Lowest level of a polyomino of 14 squares with free and hard walls

· · · · A
B · C D E
F G H I J
K L M N ·

In the union of these 14 unit squares, a particle has the energy ∫|∇ψ|² + ∮αψ², so that ∂ψ/∂n + αψ = 0 on the boundary. Here α = ∞ (hard, ψ = 0) along the top of B and the top of A; and α = 0 (free, or Neumann) on every other wall. Bound the lowest eigenvalue λ, in the continuum. How does λ respond to a change of one wall?

Bounds are rounded outwards (lower ones down, upper ones up). Gaps come from the printed bounds.

Along a straight run of squares, the energy per unit probability is at least the lowest level of an interval with the same length and end coefficients.

direction | runs | length | α at the ends | level ≥
along x | A, B | 1 | 0, 0 | 0
along x | CDE | 3 | 0, 0 | 0
along x | FGHIJ | 5 | 0, 0 | 0
along x | KLMN | 4 | 0, 0 | 0
along y | AEJ, BFK | 3 | 0, ∞ | 0.2741
along y | CHM, DIN | 3 | 0, 0 | 0
along y | GL | 2 | 0, 0 | 0

No square's two runs are cheaper than C's, so slicing gives only λ ≥ 0.

From above, try a piecewise bilinear ψ with these corner values:

 ·  ·  ·  ·  0  0
 0  0 19 18 12 10
 9 12 18 18 17 16
15 16 18 19 19 18
17 18 19 20 20  ·

Summed over A to N, ∫|∇ψ|² = (736 + 684 + 4 + 136 + 196 + 178 + 136 + 4 + 16 + 30 + 30 + 28 + 12 + 6)/6 = 366 and ∫ψ² = (1456 + 1332 + 11992 + 9568 + 6904 + 6172 + 9280 + 11992 + 11998 + 11040 + 9816 + 11356 + 13002 + 13692)/36 = 3600. So λ ≤ 61/600 ≤ 0.1017.

Hersch's method gives each shared edge its own number p, and adds p∫ψ² over that edge to the energy on one side and −p∫ψ² on the other, which changes nothing in total. Each square then separates into intervals with these Robin coefficients at their ends (α at walls), and λ is at least the lowest square's level. The table gives each interval's two coefficients and its ground state, with rounded constants and coordinates measured within the square, and adds up the exact levels, each rounded down.

square | x ends: ground state | y ends: ground state | level ≥
A | (0, 0): 1 | (−0.97, ∞): sin(0.299(1−y)) | 0.0894
B | (0, 0): 1 | (−0.97, ∞): sin(0.299(1−y)) | 0.0894
C | (0, 0.083): cos(0.284x) | (0.009, 0): cos(0.0947(1−y)) | 0.0807 + 0.0089 = 0.0896
D | (−0.083, 0.324): cos(0.445x + 0.18) | (−0.105, 0): cosh(0.330(1−y)) | 0.1979 − 0.1088 = 0.0891
E | (−0.324, 0): cosh(0.602(1−x)) | (−0.203, 0.97): cos(0.672y + 0.29) | −0.3623 + 0.4511 = 0.0888
F | (0, −0.339): cosh(0.617x) | (−0.189, 0.97): cos(0.686y + 0.27) | −0.3810 + 0.4710 = 0.0900
G | (0.339, −0.103): cos(0.432x − 0.67) | (−0.094, 0): cosh(0.311(1−y)) | 0.1862 − 0.0971 = 0.0891
H | (0.103, 0.03): cos(0.361x − 0.28) | (−0.032, −0.009): cosh(0.203(1−y) − 0.044) | 0.1302 − 0.0413 = 0.0889
I | (−0.03, 0.097): cos(0.250x + 0.12) | (−0.071, 0.105): cos(0.162y + 0.41) | 0.0626 + 0.0262 = 0.0888
J | (−0.097, 0): cosh(0.317(1−x)) | (0, 0.203): cos(0.436y) | −0.1003 + 0.1899 = 0.0896
K | (0, −0.086): cosh(0.298x) | (0, 0.189): cos(0.422y) | −0.0886 + 0.1776 = 0.0890
L | (0.086, −0.081): sinh(0.0443x + 0.57) | (0, 0.094): cos(0.302y) | −0.0020 + 0.0911 = 0.0891
M | (0.081, −0.02): cos(0.241x − 0.32) | (0, 0.032): cos(0.178y) | 0.0581 + 0.0316 = 0.0897
N | (0.02, 0): cos(0.141(1−x)) | (0, 0.071): cos(0.263y) | 0.0198 + 0.0693 = 0.0891

Hence λ ≥ 0.0888, set by E and I. Subdividing tightens this. Each row below uses the optimal p on its grid for the lower bound, and Rayleigh–Ritz with piecewise biquadratic functions for the upper one. Graded parts grow as 1:3:5:… from both ends.

parts per side | numbers p | functions | lower | upper | gap/upper | time
1 | 18 | 71 | 0.0893 | 0.0954 | 6.4% | 9 ms
2 equal | 92 | 255 | 0.0922 | 0.0947 | 2.6% | 20 ms
4 graded | 408 | 959 | 0.09363 | 0.09436 | 0.77% | 50 ms
8 graded | 1712 | 3711 | 0.09410 | 0.09430 | 0.21% | 0.2 s
16 graded | 7008 | 14591 | 0.094231 | 0.094281 | 0.053% | 0.8 s

With a single wall changed, the same two methods give these enclosures of λ, for seven of the twelve walls.

wall | α | lower | upper
top of B | ∞ → 0 | 0.03544 | 0.03548
top of A | ∞ → 0 | 0.03497 | 0.03501
top of G | 0 → ∞ | 0.2337 | 0.2401
left of C | 0 → ∞ | 0.2275 | 0.2328
left of A | 0 → ∞ | 0.1250 | 0.1280
bottom of KLMN | 0 → ∞ | 0.3689 | 0.3693
bottom of J | 0 → ∞ | 0.1999 | 0.2042